Free energy of a sixteen-vertex model on the square lattice

Each edge of the infinite square lattice is empty (0) or carries a bond (1). A vertex has Boltzmann weight 3 with no bond, one bond or three bonds; 1 with two bonds in line; 2 with two bonds at a right angle; and is otherwise forbidden. Bound κ = lim Z^(1/N), where Z sums these weights on a rectangle of N vertices, with the outgoing edges free. The free energy per vertex is −kT ln κ.

Bounds are rounded outwards (lower ones down, upper ones up), and the gaps between them come from the printed numbers.

Let λₙ and μₙ be the growth factors of Z per row on an open strip and on a cylinder, with rows of n vertices. Building Z column by column instead uses a matrix S that is symmetric, because the weights are mirror symmetric. Rayleigh's principle for S, with half of a strip as trial vector, gives κ^(n−m) ≥ λₙ/λₘ for even m < n, and tr Sⁿ gives κⁿ ≤ μₙ for even n (Calkin–Wilf).

Each growth factor is the top eigenvalue of a transfer matrix T, in which a row stands for the n edges that lead to the next. Rows equivalent under spatial symmetry form one class. Entry (i, j) sums the weights of all rows of class j that can follow one of class i. Rows that are forbidden, or that nothing can follow, are left out.

With no vertices a row is one free edge, so λ₀ = 2.
Strip of 1, on 0, 1: T = [10 10; 10 7], so λ₁ = (17 + √409)/2 ≈ 18.612.
Strip of 2, on 00, 01, 11: T = [52 100 50; 50 86 35; 50 70 25] has the characteristic factor x³ − 163x² − 2028x + 5600, so λ₂ ≈ 174.44.
Cylinder of 2, joined both ways round, on 00, 01, 11: T = [28 48 26; 24 47 15; 26 30 19] has the characteristic factor x³ − 94x² + 463x + 3816, so μ₂ ≈ 88.265.
Strip of 3, on 000, 001, 010, 011, 101, 111: T = [268 520 252 500 250 250; 260 436 250 426 180 175; 252 500 180 360 250 175; 250 426 180 301 175 125; 250 360 250 350 129 123; 250 350 175 250 123 88] maps (8, 7, 7, 6, 6, 5) to (13298, 11393, 11311, 9723, 9759, 8353), so 11311/7 ≤ λ₃ ≤ 8353/5. Numerically, λ₃ ≈ 1634.1.
Cylinder of 3, on 000, 001, 011, 111: T = [136 396 372 126; 132 338 312 85; 124 312 227 69; 126 255 207 28] maps (48, 41, 35, 30) to (39564, 33664, 28759, 24588), so 24588/30 ≤ μ₃ ≤ 39564/48. Numerically, μ₃ ≈ 821.77.
Strip of 4, on 0000, 0001, 0010, 0011, 0101, 0110, 0111, 1001, 1011, 1111: T = [1384 2680 2616 2600 2520 1252 2500 1300 2500 1250; 1340 2260 2560 2164 2156 1250 2126 930 1780 875; 1308 2560 2188 2180 2150 900 1780 1250 2150 875; 1300 2164 2180 1904 1776 880 1501 880 1505 625; 1260 2156 2150 1776 1898 900 1505 900 1520 615; 1252 2500 1800 1760 1800 648 1260 1250 1750 625; 1250 2126 1780 1501 1505 630 1075 875 1240 440; 1300 1860 2500 1760 1800 1250 1750 666 1266 613; 1250 1780 2150 1505 1520 875 1240 633 1066 438; 1250 1750 1750 1250 1230 625 880 613 876 313] maps (56, 48, 48, 41, 41, 41, 35, 41, 35, 30) to (858764, 735860, 730632, 628312, 626007, 624390, 536664, 630546, 538343, 461288), so 730632/48 ≤ λ₄ ≤ 538343/35. Numerically, λ₄ ≈ 15308.
Cylinder of 4, on 0000, 0001, 0011, 0101, 0111, 1111: T = [712 2688 2608 1272 2496 626; 672 2426 2172 1074 1977 435; 652 2172 1858 906 1488 319; 636 2148 1812 959 1500 315; 624 1977 1488 750 1199 204; 626 1740 1276 630 816 199] maps (47, 40, 34, 34, 29, 25) to (360938, 307196, 262627, 261401, 224371, 192465), so 360938/47 ≤ μ₄ ≤ 224371/29. Numerically, μ₄ ≈ 7701.9.

Each eigenvalue lies between a Rayleigh quotient and the largest ratio (Tv)ᵢ/vᵢ of a positive vector (Collatz–Wielandt), and what follows uses those enclosures unrounded, or the exact values. The table takes the best m, and gives the least gap so far in ln κ over the estimated entropy, Δ ≈ 1.28 per vertex.
n | m | κ ≥ | κ ≤ | gap/Δ | time
1 | 0 | 9.3059 | – | – | <0.01 s
2 | 0 | 9.3392 | 9.3950 | 0.47% | <0.01 s
3 | 2 | 9.3676 | – | 0.23% | <0.01 s
4 | 2 | 9.36780 | 9.36805 | 0.0021% | <0.01 s
5 | 4 | 9.367963 | – | 0.00073% | <0.01 s
6 | 4 | 9.3679646 | 9.3679659 | 1.1×10⁻⁵% | <0.01 s
7 | 6 | 9.36796554 | – | 3.0×10⁻⁶% | <0.01 s
8 | 6 | 9.3679655457 | 9.3679655518 | 5.1×10⁻⁸% | <0.01 s

Parity matters here: λ₂/λ₁ = 9.3726 exceeds κ and μ₃^(1/3) = 9.3666 is below κ.

Altogether 2.23729594841 ≤ ln κ ≤ 2.23729594907. With all weights raised to the powers 1 ∓ 0.0001, μ₈ gives κ ≤ 9.3670691004 and κ ≤ 9.3688620963. As ln κ is convex in that power, chords to κ ≥ 9.3679655457 bound its slope, the mean log weight per vertex: 0.956972 ≤ ⟨ln w⟩ ≤ 0.956993. So the entropy has 1.280302 ≤ ln κ − ⟨ln w⟩ ≤ 1.280324.